From density inequalities to an energy bound: Nd¹⁵⁺

Nd¹⁵⁺ (rhodium-like neodymium) has 45 electrons and a fixed nucleus, with H = Σᵢ(−½∇ᵢ² − 60/rᵢ) + W (continuum, nonrelativistic, atomic units), where W sums 1/rᵢⱼ over 990 pairs. A state with density ρ has kinetic energy T ≥ K∫ρ^(5/3) with K = 2.235 (Lieb–Thirring, with Frank, Hundertmark, Jex and Nam's constant), and ⟨W⟩ ≥ D(ρ) − C∫ρ^(4/3) with C = 1.68 (Lieb–Oxford), where D is the Hartree energy. Use them to bound Nd¹⁵⁺'s lowest energy E.

Bounds are rounded outwards (lower ones down, upper ones up). Gaps and percentages come from the printed numbers.

The Hartree–Fock determinant [Kr] 4d⁹ ²D gives E ≤ −9214. It has T = 9214 against K∫ρ^(5/3) = 6806, and a repulsion 202 below its Hartree energy against the allowance C∫ρ^(4/3) = 437 (ρ spherically averaged). So Lieb–Thirring gives away 2408, or 26% of T, and Lieb–Oxford 235.

Without W, Lieb–Thirring gives E ≥ −1.471 × 60² × 45^(1/3) ≥ −18836, where the exact shells give −60²(2/2 + 8/8 + 18/18 + 17/32) ≥ −12713. To keep W, use D(ρ) ≥ ∫Vρ − D(σ), which drops D(ρ − σ) ≥ 0. Here σ is a sum of Gaussians of charges q and radii a, with the potential V = Σq erf(r/a)/r. Then E ≥ 45μ − D(σ) + ∫min[Kρ^(5/3) − Cρ^(4/3) − (60/r − V + μ)ρ], minimized over ρ at each point. With (q, a) = (0.77, 0.0077), (4.7, 0.037), (14.6, 0.12), (24.7, 0.33) and μ = −18, E ≥ −14420. That is still 1707 below the bare shells.

Instead, apply Lieb–Thirring only to a share ε of T, just to tame the concave term, and keep the rest exact. As f(ρ) = εKρ^(5/3) − Cρ^(4/3) ≥ −C²ρ/(4εK), that costs about εT + 45C²/(4εK) = 9214ε + 14.2/ε, which suggests ε ≈ 0.039. The full bound is best at ε = 0.038, which leaves 45 electrons in h = −0.481∇² − 60/r + V − C²/(0.152K), a shift of about 8.31. Then (q, a) = (1.3, 0.015), (5.7, 0.059), (17, 0.18), (21, 0.52) gives D(σ) ≤ 3145.50 (the unrounded sum of self-energies near 44.9, 220, 641, 338 and cross terms near 137, 138, 59.2, 577, 258, 732) and, per electron, the lower bounds 1s² −1568.02, 2s² −258.78, 2p⁶ −245.32, 3s² −69.78, 3p⁶ −64.10, 3d¹⁰ −53.69, 4s² −28.12, 4p⁶ −25.99, 4d⁹ −22.26, so E ≥ −6599.10 − 3145.50 ≥ −9745.

A better line under f is a tangent to its convex envelope g, taken at the local value of σ: f(ρ) ≥ g(σ) + g′(σ)(ρ − σ). For ε = 0.054, g = f above ρ = (C/(2εK))³ = 337, where the determinant has about 11 electrons. Now h = −0.473∇² − 60/r + V + g′(σ), with (q, a) = (0.16, 0.0074), (1.2, 0.017), (5.3, 0.061), (16.6, 0.17), (21.8, 0.52). The tables give its terms at a few radii (adding V's parts as rounded), and then its filled levels beside the unscreened ones.

r | σ | V | g′(σ)
0.01 | 47200 | 15 + 71 + 97 + 110 + 47 = 340 | 182
0.02 | 15400 | 8 + 54 + 95 + 110 + 47 = 314 | 68.8
0.05 | 2730 | 3 + 24 + 80 + 107 + 47 = 261 | 7.98
0.1 | 742 | 2 + 12 + 52 + 99 + 47 = 212 | −3.79
0.2 | 176 | 0.8 + 6.0 + 26.5 + 75.0 + 45.1 = 153.4 | −5.85
0.5 | 11.2 | 0.3 + 2.4 + 10.6 + 33.2 + 36.0 = 82.5 | −5.85
1 | 0.69 | 0.2 + 1.2 + 5.3 + 16.6 + 21.7 = 45.0 | −5.85

subshell | electrons | −60²/(1.892n²) | determinant's orbital energy | level ≥
1s | 2 | −1903 | −1539 | −1509.67
2s | 2 | −476 | −255 | −253.01
2p | 6 | −476 | −242 | −241.93
3s | 2 | −211 | −65.9 | −67.85
3p | 6 | −211 | −60.1 | −62.75
3d | 10 | −211 | −49.4 | −52.97
4s | 2 | −119 | −22.2 | −25.94
4p | 6 | −119 | −19.9 | −23.94
4d | 9 | −119 | −15.7 | −20.30

With D(σ) ≤ 3129.27 (the unrounded sum of self-energies near 1.38, 33.8, 184, 647, 365 and cross terms near 11.7, 15.6, 17.6, 7.57, 113, 132, 56.7, 550, 249, 746) and ∫[σg′(σ) − g(σ)] ≤ 127.83, E ≥ −6397.06 − 3129.27 − 127.83 ≥ −9655. Other shares, with σ refitted, give:

ε | constant shift: E ≥ | tangent: E ≥ | gain
0.01 | −10527 | −10526 | 1
0.03 | −9767 | −9731 | 36
0.1 | −10159 | −9724 | 435
0.2 | −11340 | −9984 | 1356

Evaluating each step in the determinant splits the gap (uncertified):

step | constant, ε = 0.038 | tangent, ε = 0.054
Lieb–Oxford | 235 | 235
Lieb–Thirring on εT | 92 | 130
replacing f by a line | 196 | 69
D(ρ − σ) | 1 | 1
the rest (orbital relaxation, mesh and rounding) | 7 | 6

The pointwise, constant and tangent bounds miss the determinant by 57%, 5.8% and 4.8% of its energy. In the last, Lieb–Oxford causes 53% of the gap. The bound −9655 closes 87% of the bare shells' gap. Onsager's smearing, which needs no share of T, gives the best bound, E ≥ −9404. The pointwise, constant and tangent bounds took 0.5, 0.9 and 5 seconds, but the constant one started from the σ of Onsager's bound, which took 4.